16 s and d bosons between the U(5) and O(6) limits: the lowest L = 0 level

In the interacting boson model of a nucleus, 16 bosons occupy one s and five d states. With n_d the number of d bosons, d̃_m = (−1)^m d_(−m) and T_k = [d† × d̃] coupled to rank k,
H = 12 n_d − Q·Q, Q = d†s + s†d̃,
in units of the quadrupole strength. Bound E, the lowest energy with angular momentum L = 0.

After allowing for any numerical error, bounds are rounded outwards (lower ones down, upper ones up), and gaps come from the printed numbers. In the pair matrices, diagonal elements are rounded down, and the others away from zero.

Q is a generator of O(6), and Q·Q = σ(σ + 4) − τ(τ + 3) in the labels of O(6) and O(5). So at L = 0, H = f − σ(σ + 4), with f = 12 n_d + τ(τ + 3), and E is at least the sum of the parts' minima. This L allows τ = 0, 3, 6, 9, 12, … with n_d = τ, τ + 2, …, and f is least at n_d = 0, τ = 0. With σ ≤ 16, E ≥ 0 − 320 ≥ −320.00. The two parts both conserve τ, and together are tridiagonal in n_d, since σ(σ + 4) = 16·20 − P†P with P = d̃·d̃ − s². At τ = 0 the diagonal is (−80, −104, −112, −104, −80, −40, 16, 88, 176) and the off-diagonal −(√2400, √5096, √7128, √7920, √7280, √5400, √2856, √608), with no eigenvalue below −244.67. Next, τ = 3 has none below −218.93, τ = 6 none below −167.91 and τ = 9 none below −92.29, nor do the remaining τ. So E ≥ −244.67, which is sharp up to rounding, as these matrices are all of H.

H is also a sum over 120 pairs, once one-body terms are shared among 15 partners. On the pair states (s², d²) of spin 0, (sd, d²) of spin 2 and d² of spin 4, the pair Hamiltonian, rounded so that its lowest eigenvalues can only fall, is [−0.6667, −4.4722; −4.4722, 1.4666], [−1.6, 0; 0, 1.4666] and 1.4666, with lowest eigenvalues ≥ −4.1977, −1.6 and 1.4666. So E ≥ 120·(−4.1977) ≥ −503.73. Fixing ⟨L·L⟩ = 0 gives −330.30. That optimum is no state, since its unrounded moments give ⟨|d†s − s†d̃|²⟩ ≈ −276 and ⟨T₃·T₃⟩ ≈ −37.

Squares of one-body operators can't be negative, so they can be subtracted from H first, as can any multiple of L·L, which vanishes in this sector. The best choice, rounded, is O₁†·O₁ + 2.7657 T₃·T₃ + 0.27657 L·L, with O₁ = −0.1488 d†s + 0.2024 s†d̃. The pair matrices become [−0.6815, −4.3375; −4.3375, 11.7864], [−2.042, 0; 0, −2.0421] and −2.0421, with lowest eigenvalues ≥ −2.0421, −2.0421 and −2.0421. So E ≥ 120·(−2.0421) ≥ −245.06. Unrounded, the bound is −245.04. Reoptimized, it falls to −250.91 without the squares of rank 2 and −272.18 without T₃·T₃, while any other one kind can be left out to these digits.

The lowest L = 0 states of the three symmetry limits, and diagonalization (915 states), give upper bounds. The relaxations' moments are uncertified.
source | bound on E | ⟨n_d⟩ | ⟨n_d²⟩ | ⟨Q·Q⟩
U(5) vibrator | ≤ −79.99 | 0 | 0 | 80.00
O(6) γ-soft rotor | ≤ −235.29 | 7.06 | 54.26 | 320.00
SU(3) rotor | ≤ −145.85 | 10.32 | 110.34 | 269.72
diagonalization | ≤ −244.66 | 5.50 | 34.58 | 310.66
with squares (30 ms) | ≥ −245.04 | 5.44 | 36.82 | 310.36
pairs and L·L (20 ms) | ≥ −330.30 | 5.29 | 84.69 | 393.81
So −244.67 ≤ E ≤ −244.66, with the lower bound from the tridiagonal matrices. Relative to the quadrupole energy 310.66, the gaps are 24% for the separate Casimirs, 28% for pairs with ⟨L·L⟩ fixed and 0.12% with squares.

Two lower bounds and the upper bound, for even L up to 8:
L | tridiagonal | with squares | E ≤
0 | −244.67 | −245.04 | −244.66
2 | −238.93 | −243.38 | −238.92
4 | −230.35 | −239.51 | −230.34
6 | −218.93 | −233.42 | −218.92
8 | −204.70 | −225.13 | −204.69
E(2) − E(0) lies between 5.73 and 5.75, and the ratio [E(4) − E(0)]/[E(2) − E(0)] between 2.49 and 2.50, which excludes a harmonic vibrator's 2 and a rigid rotor's 10/3.